Thermal correlation of the spin-½ compass model on the simple cubic lattice at T = 5

The infinite simple cubic lattice has a site at each integer (x,y,z). Sites that differ by (1,0,0) share a bond of type 1, that differ by (0,1,0) share a bond of type 2, and those that differ by (0,0,1) share a bond of type 3. Each site has Pauli matrices X, Y, Z, and H is the sum of XᵢXⱼ over bonds of type 1, YᵢYⱼ over bonds of type 2 and ZᵢZⱼ over bonds of type 3. Bound ⟨X₁X₂⟩, where spin 1 is on the site at (0,0,0) and spin 2 is on the site at (1,0,0), in any equilibrium state at temperature T = 5 that has all of H's symmetries.

Bounds are rounded outwards (lower ones down, upper ones up), unless marked "about". Gaps come from the printed numbers.

In equilibrium no local operator a can lower the free energy, which gives the energy–entropy balance ⟨a†[H,a]⟩/T ≥ ⟨a†a⟩ ln(⟨a†a⟩/⟨aa†⟩). The right side is convex, and so at least its tangent (1 + t)⟨a†a⟩ − c⟨aa†⟩ whenever c ≥ eᵗ.

Number the nearby sites 3 = (−1,0,0), 4 = (0,1,0), 5 = (0,−1,0), 6 = (0,0,1), 7 = (0,0,−1), 8 = (2,0,0), 9 = (1,1,0), 10 = (1,−1,0), 11 = (1,0,1), 12 = (1,0,−1). Then [H, X₁] = −2iZ₁Y₄ − 2iZ₁Y₅ + 2iY₁Z₆ + 2iY₁Z₇ and [H, Z₁] = −2iY₁X₂ − 2iY₁X₃ + 2iX₁Y₄ + 2iX₁Y₅, and so on. Symmetry, with complex conjugation, reduces the averages needed below to m₁ = ⟨X₁X₂⟩, m₂ = ⟨Z₁Z₂⟩, m₃ = ⟨X₂X₄⟩ and m₄ = ⟨X₂X₃⟩. Each inequality is scaled to whole numbers.

For a lower bound:
a = −iY₂ + X₁Z₂ − iY₁ + Z₁X₂ has ⟨a†a⟩ = 4 − 4m₁ + 8m₂, ⟨aa†⟩ = 4 + 4m₁ and ⟨a†[H,a]⟩ = 8 − 48m₁ + 16m₂ − 32m₃ + 8m₄, and with t = 3/2, c = 9/2 gives 12 + 23m₁ − 21m₂ − 8m₃ + 2m₄ ≥ 0.
a = −iY₂ + X₁Z₂ + iY₁ − Z₁X₂ has ⟨a†a⟩ = 4 − 4m₁ − 8m₂, ⟨aa†⟩ = 4 + 4m₁ and ⟨a†[H,a]⟩ = 8 − 48m₁ − 16m₂ + 32m₃ + 8m₄, and with t = 3/2, c = 9/2 gives 12 + 23m₁ + 21m₂ + 8m₃ + 2m₄ ≥ 0.
Added with weights 1, 1, these make 24 + 46m₁ + 4m₄ ≥ 0. As no m exceeds 1 in size, m₁ ≥ −14/23, about −0.609.

For an upper bound:
a = −Y₁Y₂ − Z₁Z₂ has ⟨a†a⟩ = 2 − 2m₁, ⟨aa†⟩ = 2 − 2m₁ and ⟨a†[H,a]⟩ = −24m₁ + 8m₄, and with t = 0, c = 1 gives −3m₁ + m₄ ≥ 0.
a = −iY₂ − X₁Z₂ has ⟨a†a⟩ = 2 + 2m₁, ⟨aa†⟩ = 2 − 2m₁ and ⟨a†[H,a]⟩ = −4 − 24m₁ − 4m₄, and with t = −1/8, c = 23/26 gives −203 − 2163m₁ − 208m₄ ≥ 0.
Added with weights 167, 1, these make −203 − 2664m₁ − 41m₄ ≥ 0. As no m exceeds 1 in size, m₁ ≤ −9/148, about −0.061.

Imposing this for every a on k connected sites, at 12 equally spaced t up to ±1.1, with stationarity and positive density matrices on k + 1 sites, is a semidefinite program. Gaps are relative to the size of a 14-site cluster's uncertified −0.18.
k | shapes of k sites | unknown averages | m₁ ≥ | m₁ ≤ | gap | time
1 | 1 | 2 | −1.000 | 0.004 | 558% | 0.08 s
2 | 1 | 6 | −0.612 | −0.074 | 299% | 0.1 s
3 | 2 | 96 | −0.426 | −0.104 | 179% | 2 s
The short lower bound above beats the row k = 2, whose grid lacks its t = 3/2.

At k = 3, the range is [−0.578, 0.578] without the balance inequalities, [−0.578, −0.104] with only the negative t, [−0.426, −0.093] with only the positive t, and [−0.443, −0.102] with four t up to ±0.9. Leaving out stationarity changes neither end by as much as 0.001. At other temperatures, with the t spaced to suit, it is [−0.063, −0.041] at T = 20, [−0.158, −0.070] at T = 10, [−0.578, −0.129] at T = 5/2 and [−0.578, −0.141] at T = 5/4.